Ising model on the rock-salt lattice, with J₁, W and h

The infinite rock-salt lattice consists of the integer points (x, y, z), of type A where x + y + z is even and B where it is odd, with metric R² = x² + y² + z². Each site has a spin σ = ±1, and H = Σ J σᵢσⱼ + Σ W σᵢσⱼσₖ − Σ h σᵢ, counting each pair once, with couplings labelled by symmetry class. W acts on every image of the right triangle (0,0,0), (1,0,0), (0,1,0) (6 per site).

class | R² | example | pairs per site
1 | 1 | (0,0,0) to (1,0,0), A–B | 3

Bound the ground-state energy per site, E₀, for (J₁, W, h) = (6, 1, 49), (4, 1, 31) and (−6, 1, 10).

With spatial averages M = ⟨σ⟩, C = ⟨σᵢσⱼ⟩ and T = ⟨σᵢσⱼσₖ⟩, the energy per site is E = 3J₁C₁ + 6WT − (1/2)hM_A − (1/2)hM_B. An inequality that holds in every state of a small cluster can be averaged over all the cluster's symmetry images. That makes it a linear constraint on these moments in any configuration, periodic or not. Below, a, b, c, … are the values on a cluster's sites, in order, and brackets give the classes of their pairs. Each step adds a constraint that the last optimum violates, and minimizes E again. The steps were picked from a wider search, with the final certificate known.

For (6, 1, 49), E = −(49/2)M_A − (49/2)M_B + 18C₁ + 6T. Term by term, E ≥ −73 at the moments (M_A, M_B, C₁, T) = (1, 1, −1, −1).
On the pair a (0,0,0), b (1,0,0) [types AB; in class 1], L₁ = ⟨(1−a)(1−b)⟩ = 1 − M_A − M_B + C₁ ≥ 0. It was −2 at the last optimum; now linear programming gives E ≥ −37 at (1, 1, 1, −1).
On the right triangle a (0,0,0), b (1,0,0), c (0,1,0) [types ABB], add these lines, whose means follow the arrows:
  −(b + c) → −2M_B
  −(ab + ac) → −2C₁
  2abc → 2T
Over 2³ states the least sum is −2, so L₂ = 1 − M_B − C₁ + T ≥ 0. It was −2; now E ≥ −61/2 at (1, 0, 0, −1).
On the tetrahedron a (0,0,0), b (1,0,0), c (0,1,0), d (0,0,1) [types ABBB], add:
  −a → −M_A
  abc + abd + acd → 3T
Over 2⁴ states the least sum is −2, so L₃ = 2 − M_A + 3T ≥ 0. It was −2; now E ≥ −86/3 at (1, 1/3, 1/3, −1/3).
On a (0,0,0), b (1,0,0), c (0,1,0), d (1,1,0), e (0,0,1), f (1,1,1) [types ABBABB], add:
  −4(a + d) → −8M_A
  −2(e + f) → −4M_B
  −(ab + ac + bd + cd) → −4C₁
  2ef − 2bc → 0, in a further class 2′, with R² = 2
  2(abc + abe + ace + bcd + bdf + cdf) → 12T
Over 2⁶ states the least sum is −12, so L₄ = 3 − 2M_A − M_B − C₁ + 3T ≥ 0. It was −2/3; now E ≥ −111/4 at (1, 1/2, 1/2, 0).
The certificate is E + 111/4 = (85/4)L₁ + (15/8)L₂ + (11/8)L₄ + (1/2)(1 − M_A), in which no term is negative. From above, a search of periodic cells suggests σ = −1 only at (1,0,0), with periods (2,0,0), (0,2,0), (0,0,2) (8-site cell). Per cell 6 of 24 pairs are antiparallel, which matches the optimum, so E₀ = −111/4.
Relative to the ordering energy (a uniformly random configuration’s energy minus this one’s), 111/4, the gap went 163%, 33%, 9.9%, 3.3%, 0, and dropping one constraint reopens it to 149% (L₁), 4.5% (L₂) or 3.3% (L₄). For general couplings the multipliers are (6J₁ + h)/4 on L₁, (3h − 18J₁ − 24W)/8 on L₂, (6J₁ + 24W − h)/8 on L₄ and (h − 6J₁ − 12W)/2 on (1 − M_A). Varying h alone, the proof holds for 48 ≤ h ≤ 60. Below 48 the structure is beaten by σ = −1 only at (0,0,0), (1,1,1), with periods (2,0,0), (0,2,0), (0,0,2) (8-site cell), with moments (1/2, 1/2, 0, −1/2). Above 60 it is beaten by σ = +1 everywhere, with moments (1, 1, 1, 1).

For (4, 1, 31), E = −(31/2)M_A − (31/2)M_B + 12C₁ + 6T. With L₁ to L₄, E ≥ −37/2 at (1/2, 1/2, 0, −1/2).
The certificate is E + 37/2 = (55/4)L₁ + (3/2)L₂ + (5/4)L₃ + (1/4)L₄. Take σ = −1 only at (0,0,0), (1,1,1), with periods (2,0,0), (0,2,0), (0,0,2) (8-site cell). Per cell 12 of 24 pairs are antiparallel, which matches the optimum, so E₀ = −37/2.
Relative to the ordering energy, 37/2, dropping one constraint reopens the gap to 143% (L₁), 5.4% (L₂), 6.8% (L₃) or 0.90% (L₄). For general couplings the multipliers are (6J₁ + h)/4 on L₁, 3W/2 on L₂, (6J₁ + 12W − h)/4 on L₃ and (h − 6J₁ − 6W)/4 on L₄. Varying h alone, the proof holds for 30 ≤ h ≤ 36. Below 30 the structure is beaten by σ = −1 on type A and σ = +1 on type B, with moments (−1, 1, −1, −1). Above 36 it is beaten by σ = −1 only at (1,0,0), with periods (2,0,0), (0,2,0), (0,0,2) (8-site cell), with moments (1, 1/2, 1/2, 0).

For (−6, 1, 10), E = −5M_A − 5M_B − 18C₁ + 6T. With L₁ to L₄, E ≥ −23 at (1, 0, 1, 0).
On the sites of L₁, L₅ = ⟨(1−a)(1+b)⟩ = 1 − M_A + M_B − C₁ ≥ 0. It was −1; now E ≥ −22 at (1, 1, 1, 1).
The certificate is E + 22 = 6L₂ + L₅ + 4(1 − M_A) + 11(1 − C₁). Take σ = +1 everywhere. Per cell 0 of 6 pairs are antiparallel, which matches the optimum, so E₀ = −22.
Relative to the ordering energy, 22, the gap went 4.5%, 0, and dropping one constraint reopens it to 18% (L₂) or 4.5% (L₅). As T = 1 + L₂ + L₅ − (1 − M_A) − 2(1 − C₁), and T ≤ 1 always, any configuration within ε of E₀ has 1 − (1/4)ε ≤ T ≤ 1.

The searches whose results were kept took 1 s.